Density-matrix conditions for a pentagonal antiprism in the Hubbard model

The 10 sites have one orbital each, and the 20 bonds are 1–2–…–10, 1–3, 1–9, 1–10, 2–4, 2–10, 3–5, 4–6, 5–7, 6–8, 7–9 and 8–10. The Hamiltonian is H = −t Σ hᵢⱼ + U Σ nᵢ↑nᵢ↓, where hᵢⱼ = Σσ (c†ᵢσ cⱼσ + h.c.) hops along a bond. Here t = −1 and U = 6, so energies are in units of |t|.

We bound E₀, the lowest energy of this finite lattice model with 10 electrons and any spin, by minimizing ⟨H⟩ under conditions that every two-electron density matrix obeys. The dual solutions are verified in interval arithmetic.

Bounds are rounded outwards (lower ones down, upper ones up). Gaps, gains and their percentages come from the printed numbers.

The one-electron levels are −2.236 (twice), −1 (four times), 0, 2.236 (twice) and 4, so 10 free electrons leave an open shell, with six in the four orbitals at −1. The best determinant found, which breaks spin symmetry with |n↑ − n↓| up to 0.89, gives E₀ ≤ −4.490 and a Lanczos vector of spin 0 over 63,504 determinants gives E₀ ≤ −5.678, a correlation energy of 1.188.

Averaged over spin rotations and the 20 permutations of the sites that preserve H, the one- and two-electron density matrices have 177 distinct entries, which fix ⟨H⟩ and are tied by ⟨Σnᵢ⟩ = 10 and ⟨c†c(Σnᵢ − 10)⟩ = 0. Condition D asks for ⟨A†A⟩ ≥ 0 for every combination A of products cc, which gives blocks of 55 singlet and 45 triplet pairs. Alone, it lets all 45 electron pairs take the ground state of two electrons with the one-body terms divided by 9. That energy is at least −0.4558 for a singlet and −0.4970 for a triplet, so E₀ ≥ 45×(−0.4970) = −22.3650. This puts 5.00 electrons in one orbital.

Q does the same for c†c†, and G for c†c less a constant, with 100 charge and 100 spin operators. T1 and T2 ask for ⟨A†A + AA†⟩ ≥ 0 with A made of ccc or of c†cc, in which three-electron terms cancel; T2 has 1000 spin-½ and 450 spin-3/2 operators. Symmetry splits the blocks further.

conditions | largest block | seconds | E₀ ≥ | gap/correlation energy
DQ | 18 | 0.2 | −9.681 | 337%
DG | 26 | 0.4 | −7.498 | 153%
DQG | 26 | 0.5 | −7.281 | 135%
DQG + T1 | 83 | 2.1 | −6.722 | 88%
DQG + T2 terms within a bond | 33 | 0.6 | −7.267 | 134%
DQG + T2 terms on any two sites | 72 | 1.0 | −7.066 | 117%
DQG + T1 + T2 | 252 | 24 | −6.416 | 62%

The optima found violate the missing conditions by these lowest eigenvalues, for A with a unit vector of coefficients over distinct products of spin orbitals.

optimum | Q (singlet, triplet) | G (charge, spin) | T1 (spin ½, 3/2) | T2 (spin ½, 3/2)
D | −4.0, −1.5 | −20, −5.0 | −4.0, −1.5 | −20, −5.0
DQ | imposed | −0.47, −0.65 | −0.14, −0.096 | −0.71, −0.69
DG | −0.13, −0.0082 | imposed | −0.19, −0.052 | −0.26, −0.11
DQG | imposed | imposed | −0.096, −0.061 | −0.13, −0.095
DQG + T1 | imposed | imposed | imposed | −0.030, −0.035

A most violated T2 operator at the DQG optimum has 0.06%, 63.86% and 36.08% of its weight on one, two and three sites. Of the 0.865 that T1 and T2 gain together, T1 alone brings 65% and T2 within bonds 2%. Taking one block out of DQG lowers its unrounded bound by 0.371 for G's spin block, 0.216 for Q's singlets, 0.156 for D's singlets, 0.079 for G's charge block and 0.012 for D's triplets, and by under 0.001 for Q's triplets. Some of the uncertified optimal moments compare with the symmetry-averaged trial state's as follows.

moment | DQ | DQG | all five | trial state
⟨n₁↑n₁↓⟩ | 0.046 | 0.066 | 0.078 | 0.081
⟨h₁₂⟩ | −0.397 | −0.456 | −0.404 | −0.337
⟨h₁₃⟩ | −0.845 | −0.668 | −0.706 | −0.718
⟨S₁·S₂⟩ | −0.131 | −0.069 | −0.059 | −0.034
⟨S₁·S₃⟩ | −0.577 | −0.201 | −0.261 | −0.286
natural occupation 4 | 1.567 | 1.346 | 1.469 | 1.524
natural occupation 5 | 1.276 | 1.246 | 1.180 | 1.122
natural occupation 6 | 1.276 | 1.246 | 1.180 | 1.122
natural occupation 7 | 0.200 | 0.591 | 0.558 | 0.501

As the electron number N varies, the first three rungs give these lower bounds.

N | best determinant | trial spin | E₀ ≤ | DQ | DG | DQG | last gap/correlation energy
6 | −8.472 | 1 | −8.823 | −10.246 | −9.632 | −9.557 | 209%
7 | −8.472 | 1/2 | −9.069 | −10.889 | −10.100 | −9.971 | 151%
8 | −7.551 | 2 | −8.824 | −11.316 | −10.106 | −10.027 | 95%
9 | −6.296 | 1/2 | −7.771 | −11.042 | −9.328 | −9.186 | 96%
10 | −4.490 | 0 | −5.678 | −9.681 | −7.498 | −7.281 | 135%
11 | −0.710 | 1/2 | −2.334 | −6.641 | −4.574 | −4.106 | 109%
12 | 3.273 | 0 | 1.156 | −2.408 | −0.925 | −0.023 | 56%